Casimir bounds for a Heisenberg magnet on an infinite decorated chain of three sites per cell

Site i has spin sᵢ and spin vector Sᵢ (ħ = 1). H is the sum of h over all shifts of the site numbers by multiples of 3. Enclose the ground-state energy per cell, e₀, for
  (a) h = 4S₁·S₂ + S₁·S₅ + S₂·S₃ + S₂·S₄ + S₂·S₅ + 4S₂·S₆, with all spins 1
  (b) h = S₁·S₂ + 2S₁·S₅ + 3S₂·S₃ + S₂·S₄ + S₂·S₅ + S₂·S₆, with spin 1 on sites 1 and 2; 3/2 on site 3
  (c) h = 2S₁·S₂ + S₁·S₅ + 2S₂·S₃ + S₂·S₄ + S₂·S₅ + 3S₂·S₆, with all spins 1/2

Bounds are rounded outwards (lower ones down, upper ones up). Percentages come from the rounded numbers as printed.

(a) Giving each term its own lowest eigenvalue, e₀ ≥ −24. Larger blocks can do better, and the addition of angular momenta solves some of them. Translates of a term count as the same term.

If the spins of two groups of sites add up to p ≥ q, the scalar product of their spin vectors is at least −q(p + 1). Allowing stars (a site with some of its neighbours), write h as the sum of the left sides in
  3S₂·(S₁ + S₆) ≥ −3·1·3 = −9
  (1/2)S₅·(S₁ + S₄ + S₆ + S₇ + S₉) ≥ −(1/2)·1·6 = −3
  (1/2)S₅·(S₁ + S₂ + S₄ + S₆ + S₇ + S₈ + S₉) ≥ −(1/2)·1·8 = −4
The shared terms add up: 3 + 1/2 + 1/2 = 4 for S₁·S₂, S₂·S₆; 1/2 + 1/2 = 1 for S₁·S₅, S₂·S₃, S₂·S₄; (1/2)·2 = 1 for S₂·S₅. So e₀ ≥ −16.

Over all pairs of a group with total spin S, Σ Sᵢ·Sⱼ = [S(S+1) − Σ sᵢ(sᵢ+1)]/2. Allowing fully connected groups, write h as the sum of the left sides in
  (11/4)S₂·(S₁ + S₆) ≥ −(11/4)·1·3 = −33/4
  (1/4)S₅·(S₁ + S₄ + S₇ + S₉) ≥ −(1/4)·1·5 = −5/4
  (1/2)S₅·(S₁ + S₄ + S₆ + S₇ + S₉) ≥ −3
  (1/4)[S₁·S₂ + S₁·S₅ + S₂·S₅] ≥ (1/4)(0 − 3·2)/2 = −3/4
  (1/4)[S₂·S₄ + S₂·S₅ + S₄·S₅] ≥ −3/4
  (1/2)[S₂·S₅ + S₂·S₆ + S₅·S₆] ≥ (1/2)(0 − 3·2)/2 = −3/2
Here 11/4 + 1/4 + 1/2 + 1/4 + 1/4 = 4 for S₁·S₂; 11/4 + 1/4 + 1/2 + 1/2 = 4 for S₂·S₆; 1/4 + 1/2 + 1/4 = 1 for S₁·S₅, S₂·S₄; 1/2 + 1/2 = 1 for S₂·S₃; 1/4 + 1/4 + 1/2 = 1 for S₂·S₅. So e₀ ≥ −31/2 = −15.5. Allowing bipartite blocks (two groups with every bond between them) gains nothing.

For an upper bound, take the state, repeated every three sites, with
  S₁ + S₆ (spin 2) and S₂ coupled to spin 1 up, with scalar product −3 and ⟨S₁ᶻ⟩ = ⟨S₆ᶻ⟩ = 3/4, ⟨S₂ᶻ⟩ = −1/2
In a group of sites at its largest spin p, Sᵢ acts as sᵢ/p times the group's spin, and an inner bond gives sᵢsⱼ. The moments follow from a rule: if spins p and q are coupled to total spin S with Sᶻ = S, the first has the mean z component [S(S+1) + p(p+1) − q(q+1)]/(2S + 2). A bond between separate factors of the state gives ⟨Sᵢᶻ⟩⟨Sⱼᶻ⟩. This gives ⟨h⟩ = 4·(−3/2) + (3/4)·(−1/2) + (−1/2)·(3/4) + (−1/2)·(3/4) + (−1/2)·(−1/2) + 4·(−3/2) = −103/8 = −12.875.

Hence −15.5 ≤ e₀ ≤ −12.875, a gap of 20% of the trial energy's depth below the spectrum's mean (at 0). A ring of 9 sites gives −13.310 (uncertified).

(b) Term by term, e₀ ≥ −20.

Allowing stars, write h as the sum of the left sides in
  S₂·S₃ ≥ −1·(5/2) = −5/2
  S₅·(S₁ + S₆) ≥ −1·(7/2) = −7/2
  (1/2)S₅·(S₁ + S₄ + S₆ + S₇ + S₉) ≥ −(1/2)·1·7 = −7/2
  (1/2)S₅·(S₁ + S₂ + S₄ + S₆ + S₇ + S₈ + S₉) ≥ −(1/2)·1·9 = −9/2
Here 1 + 1 + 1/2 + 1/2 = 3 for S₂·S₃; 1 + 1/2 + 1/2 = 2 for S₁·S₅; 1/2 + 1/2 = 1 for S₁·S₂, S₂·S₄, S₂·S₆; (1/2)·2 = 1 for S₂·S₅. So e₀ ≥ −14.

Allowing fully connected groups, write h as the sum of the left sides in
  S₅·(S₁ + S₆) ≥ −7/2
  S₅·(S₁ + S₄ + S₆ + S₇) ≥ −1·(11/2) = −11/2
  S₂·S₅ + S₂·S₆ + S₅·S₆ ≥ (3/4 − 2·2 − 15/4)/2 = −7/2
Here 1 + 1 = 2 for S₁·S₅; 1 + 1 + 1 = 3 for S₂·S₃. So e₀ ≥ −25/2 = −12.5. Allowing bipartite blocks gains nothing.

For an upper bound, take the state, repeated every three sites, with
  S₁ + S₆ (spin 5/2) and S₅ coupled to spin 3/2 up, with scalar product −7/2 and ⟨S₁ᶻ⟩ = 21/25, ⟨S₅ᶻ⟩ = −3/5, ⟨S₆ᶻ⟩ = 63/50
This gives ⟨h⟩ = (21/25)·(−3/5) + 2·(−7/5) + 3·(−21/10) + (−3/5)·(21/25) + (−3/5)·(−3/5) + (−3/5)·(63/50) = −10.504.

Hence −12.5 ≤ e₀ ≤ −10.504, a gap of 19% of the trial energy's depth below the spectrum's mean (at 0).

(c) Term by term, e₀ ≥ −15/2.

Allowing stars, write h as the sum of the left sides in
  S₂·S₆ ≥ −(1/2)·(3/2) = −3/4
  S₂·(S₁ + S₃ + S₆) ≥ −(1/2)·(5/2) = −5/4
  (1/2)S₅·(S₁ + S₄ + S₆ + S₇ + S₉) ≥ −(1/2)·(1/2)·(7/2) = −7/8
  (1/2)S₅·(S₁ + S₂ + S₄ + S₆ + S₇ + S₈ + S₉) ≥ −(1/2)·(1/2)·(9/2) = −9/8
Here 1 + 1 + 1/2 + 1/2 = 3 for S₂·S₆; 1 + 1/2 + 1/2 = 2 for S₁·S₂, S₂·S₃; 1/2 + 1/2 = 1 for S₁·S₅, S₂·S₄; (1/2)·2 = 1 for S₂·S₅. So e₀ ≥ −4.

Allowing fully connected groups, write h as the sum of the left sides in
  S₂·(S₁ + S₆) ≥ −(1/2)·2 = −1
  S₅·(S₁ + S₄ + S₆ + S₇ + S₉) ≥ −(1/2)·(7/2) = −7/4
  S₂·S₅ + S₂·S₆ + S₅·S₆ ≥ (3/4 − 3·(3/4))/2 = −3/4
Here 1 + 1 = 2 for S₁·S₂, S₂·S₃; 1 + 1 + 1 = 3 for S₂·S₆. So e₀ ≥ −7/2 = −3.5. Allowing bipartite blocks gains nothing.

For an upper bound, take the state, repeated every three sites, with
  S₁ + S₆ (spin 1) and S₂ coupled to spin 1/2 up, with scalar product −1 and ⟨S₁ᶻ⟩ = ⟨S₆ᶻ⟩ = 1/3, ⟨S₂ᶻ⟩ = −1/6
This gives ⟨h⟩ = 2·(−1/2) + (1/3)·(−1/6) + 2·(−1/6)·(1/3) + (−1/6)·(1/3) + (−1/6)·(−1/6) + 3·(−1/2) = −97/36 ≤ −2.6944.

Hence −3.5 ≤ e₀ ≤ −2.6944, a gap of 30% of the trial energy's depth below the spectrum's mean (at 0). A ring of 12 sites gives −3.063.